Casimir inequalities for a spin-(1, ½, 3/2) Heisenberg strip with three sites, one square and one pendant spin per cell

Each cell n ∈ ℤ has spins aₙ, bₙ and cₙ of lengths 1, ½ and 3/2 (ħ = 1), and

H = Σₙ [2 (aₙ·bₙ + aₙ·bₙ₊₁ + bₙ·aₙ₊₁) + 3 bₙ·cₙ].

Bound the ground-state energy per cell, e, in exact rationals by adding angular momenta.

Bounds and percentage ranges are rounded outwards (lower ends down, upper ends up), but a fraction's decimal after ≈ is rounded to the nearest. The gap and percentages come from the printed bounds.

Averaged over n, let x = ⟨aₙ·bₙ⟩, y = ⟨aₙ·bₙ₊₁ + bₙ·aₙ₊₁⟩/2 and z = ⟨bₙ·cₙ⟩, so that e = 2x + 4y + 3z. A block here is two groups of spins, with one coupling inside each and one between them. The pairs in a group of total length A add up to [A(A + 1) − Σs(s + 1)]/2, and groups of lengths A ≥ B have a scalar product in [−B(A + 1), AB]. A block's lowest level, averaged over its images under the lattice's symmetries, is a linear inequality on the means, and a linear program combines these.

Single bonds give x ≥ −1, y ≥ −1 and z ≥ −5/4, so e ≥ −2 − 4 − 15/4 = −39/4 = −9.75.

Blocks of three spins:
- b₁·(a₁ + c₁) ≥ −½×(5/2 + 1), so x + z ≥ −7/4 (the last optimum had −9/4).
- b₂·(a₁ + a₃) ≥ −½×(2 + 1), so y ≥ −3/4 (was −1).
- b₁·(c₁ + a₂) ≥ −½×(5/2 + 1), so y + z ≥ −7/4 (was −9/4).
Then e = 2(x + z) + 3y + (y + z) ≥ −7/2 − 9/4 − 7/4 = −15/2 = −7.5. An optimal point is x = −3/4, y = −3/4, z = −1.

Blocks of four spins:
- b₁·(a₁ + c₁ + a₂) ≥ −½×(7/2 + 1), so x + y + z ≥ −9/4 (was −5/2).
- b₂·(a₁ + c₂ + a₃) ≥ −½×(7/2 + 1), so 2y + z ≥ −9/4 (was −5/2).
Then e = 2(x + y + z) + (2y + z) ≥ −9/2 − 9/4 = −27/4 = −6.75. An optimal point is x = −2/3, y = −2/3, z = −11/12. Such blocks of five or six gain nothing in x, y and z alone.

All two-group blocks of up to six among nine consecutive spins (ordered a₁, b₁, c₁, a₂, …), with 18 unknowns, stay at −27/4.

From above, take products of blocks in which two groups at full length are coupled to their least total spin. The projection theorem gives the moments, and a bond between blocks has their product. Periods of 1, 2 and 3 cells were searched.
- Single spins, repeated every cell: point a₁, c₁ up and b₁ down. Then x = −1/2, y = −1/2 and z = −3/4, so e ≤ −21/4 = −5.25.
- Pairs: nothing lower was found.
- Up to five spins, repeated every cell: couple a₁ + c₁ (spin 5/2) with b₁ to total spin 2, pointing up, so that ⟨a₁·b₁⟩ = −7/10, ⟨b₁·c₁⟩ = −21/20, ⟨aᶻ₁⟩ = 14/15, ⟨cᶻ₁⟩ = 7/5 and ⟨bᶻ₁⟩ = −1/3. Then x = −7/10, y = −14/45 and z = −21/20, so e ≤ −1043/180 ≈ −5.7944.

Numerically, locally translation-invariant density matrices on 8 spins certify e ≥ −6.443 (1 s for the best cluster tried), and a matrix-product state of bond dimension 32 certifies e ≤ −6.415 (0.8 s). The gap between the rational bounds −27/4 and −1043/180 is 0.956, about 15% of |e| ≈ 6.415. By the numerical bounds, the rational lower bound's own error is 32 to 36% of that gap.

The matrix-product state has x = −0.5559, y = −0.5507 and z = −1.0338 (uncertified). Its excess over −27/4 is the sum of each inequality's slack times its multiplier:

inequality | slack | multiplier | product
x + y + z ≥ −9/4 | 0.1096 | 2 | 0.2192
2y + z ≥ −9/4 | 0.1148 | 1 | 0.1148

These products, from the rounded means, add up to 0.3340.

With coupling J on the z bonds, e = 2x + 4y + Jz. Other blocks then matter too:
- b₂·(a₁ + a₂ + a₃) ≥ −½×(3 + 1), so x + 2y ≥ −2.
- b₂·(a₁ + a₂ + c₂ + a₃) ≥ −½×(9/2 + 1), so x + 2y + z ≥ −11/4.

J | optimal x, y, z | e ≥
0 to 2 | −1, −1/2, −3/4 | −4 − (3/4)J
2 to 8 | −1/2, −1/2, −5/4 | −3 − (5/4)J